Cutting a C₁₄H₁₄ hydrocarbon with one hexagon into fragments: lower bounds in the Hubbard model

The molecule is C₁₄H₁₄, with the SMILES C=CC(C=C)=CC=Cc1ccccc1. Its 14 carbons, numbered in that order, have one π orbital each, and the 14 bonds are 1–2–3–4–5, 6–7–…–14, 3–6 and 9–14. The Hamiltonian is H = −t Σ hᵢⱼ + U Σ nᵢ↑nᵢ↓, where hᵢⱼ = Σσ (c†ᵢσ cⱼσ + h.c.) hops along a bond. Here t = 1 and U = 8, so energies are in units of t.

We bound E₀, the lowest energy of this finite lattice model with 14 π electrons, using interacting pieces of at most six atoms.

Bounds are rounded outwards (lower ones down, upper ones up). Gaps and percentages come from the printed numbers.

From above, the best determinant found, which breaks spin symmetry with |n↑ − n↓| up to 0.97, gives −3.438 and a matrix-product state of bond dimension 200 gives E₀ ≤ −4.640, with a hopping energy of −8.83. For a lower bound, put xᵢ = nᵢ − 1 and qᵢ = xᵢ²/2. Since Σxᵢ = 0, the on-site terms equal 8Σqᵢ. If H is cut into pieces, E₀ is at least the sum of their lowest eigenvalues, each taken over all electron numbers N and spins S (Anderson's bound).

Start with the stars (an atom and its neighbours). A piece that lies inside a larger one is dropped. Each term is shared equally among those of the 12 pieces that contain it. Like pieces share a row.

piece | how many | N, S | energy ≥
−h₁₂ − (1/2)h₂₃ + 8q₁ + 4q₂ + 2q₃ | 2 | 3, 1/2 | −0.7116
−(1/2)(h₂₃ + h₃₄ + h₃₆) + 4(q₂ + q₄) + 2q₃ + (8/3)q₆ | 1 | 4, 1 | −0.6386
−(1/2)(h₃₆ + h₆₇) + 2q₃ + (8/3)(q₆ + q₇) | 4 | 3, 1/2 | −0.5282
−(1/2)(h₆₇ + h₇₈) + (8/3)(q₆ + q₇ + q₈) | 4 | 3, 1/2 | −0.4988
−(1/2)(h₈₉ + h₉,₁₀ + h₉,₁₄) + (8/3)(q₈ + q₁₀ + q₁₄) + 2q₉ | 1 | 4, 1 | −0.7241

So E₀ ≥ −2×0.7116 − 0.6386 − 4×0.5282 − 4×0.4988 − 0.7241 = −6.8939. The pieces' ground states disagree: ⟨h₈₉⟩ is 0.83 in {8, 9, 10, 14} but 1.03 in {7, 8, 9} (the symmetry-averaged trial state has 0.46), and ⟨q₃⟩ is 0.020 in {1, 2, 3} but 0.085 in {2, 3, 4, 6} (the trial state has 0.046). Moving a little of a term to the piece where it contributes the higher energy raises the sum.

The next table tunes the shares, then adds a free-electron piece that spans the whole graph (its minimum is −Σ|one-electron levels|), and then lets overlapping pieces trade terms Sᵢ·Sⱼ, xᵢxⱼ and longer hops that cancel in the sum. A linking piece is a bond that those rings miss, with its neighbours if that makes at most six.

pieces | how many | atoms in each | equal | tuned | free piece | trades | gap/hopping energy | seconds
bonds | 14 | 2 | −11.803 | −11.599 | −11.047 | −11.047 | 73% | 0.4
stars | 12 | 3–4 | −6.894 | −5.583 | −5.583 | −5.480 | 9.5% | 1
connected triples | 16 | 3 | −7.396 | −6.026 | −6.026 | −5.987 | 15% | 1.0
hexagons with linking pieces | 7 | 4–6 | −6.129 | −4.989 | −4.989 | −4.905 | 3.0% | 5.6
connected sets of four | 20 | 4 | −7.105 | −5.289 | −5.289 | −5.145 | 5.7% | 4.2
bonds with all their neighbours | 12 | 4–5 | −6.690 | −5.142 | −5.142 | −5.032 | 4.4% | 4.0

For the hexagons with linking pieces, the three steps remove 77%, 0% and 6% of the equal shares' gap.

Here is a whole certificate on the hexagons with linking pieces, with the shares from the column “tuned” rounded. Copies are images under the symmetries of H. A piece's slack is its mean in the symmetry-averaged trial state less its bound.

piece | copies | N, S | energy ≥ | slack
−h₁₂ − 0.78h₂₃ − 0.2h₃₄ − 0.27h₃₆ + 8(q₁ + q₂) + 3.92q₃ − 0.02q₄ + 0.4q₆ | 2 | 5, 1/2 | −0.802 | 0.037
−0.02(h₂₃ + h₃₄) − 0.05h₃₆ − 0.03h₆₇ + 0.02(q₂ + q₄ + q₇) + 0.36q₃ + 0.42q₆ | 1 | 5, 1/2 | −0.042 | 0.007
−0.41h₃₆ − 0.95h₆₇ − 0.57h₇₈ − 0.2q₃ + 6.76q₆ + 7.8q₇ + 0.94q₈ | 1 | 3, 1/2 or 5, 1/2 | −0.735 | 0.092
−0.02h₆₇ − 0.03h₇₈ − 0.01h₈₉ + 0.02q₆ + 0.26q₇ + 0.21q₈ | 1 | 4, 0 | −0.023 | 0.004
−0.4h₇₈ − 0.99h₈₉ − 0.56(h₉,₁₀ + h₉,₁₄) − 0.08q₇ + 6.85q₈ + 8.39q₉ + 0.82(q₁₀ + q₁₄) | 1 | 5, 1/2 | −0.863 | 0.139
−0.44(h₉,₁₀ + h₉,₁₄) − (h₁₀,₁₁ + h₁₁,₁₂ + h₁₂,₁₃ + h₁₃,₁₄) − 0.39q₉ + 7.18(q₁₀ + q₁₄) + 8(q₁₁ + q₁₂ + q₁₃) | 1 | 6, 0 | −1.728 | 0.038

So E₀ ≥ −2×0.802 − 0.042 − 0.735 − 0.023 − 0.863 − 1.728 = −4.995. The slacks of all copies add up to 0.354, which is this certificate's gap up to rounding, and 39% of that lies in the piece on {7, 8, 9, 10, 14}. The best entry in the table of all the cuts gives −4.905 ≤ E₀ ≤ −4.640.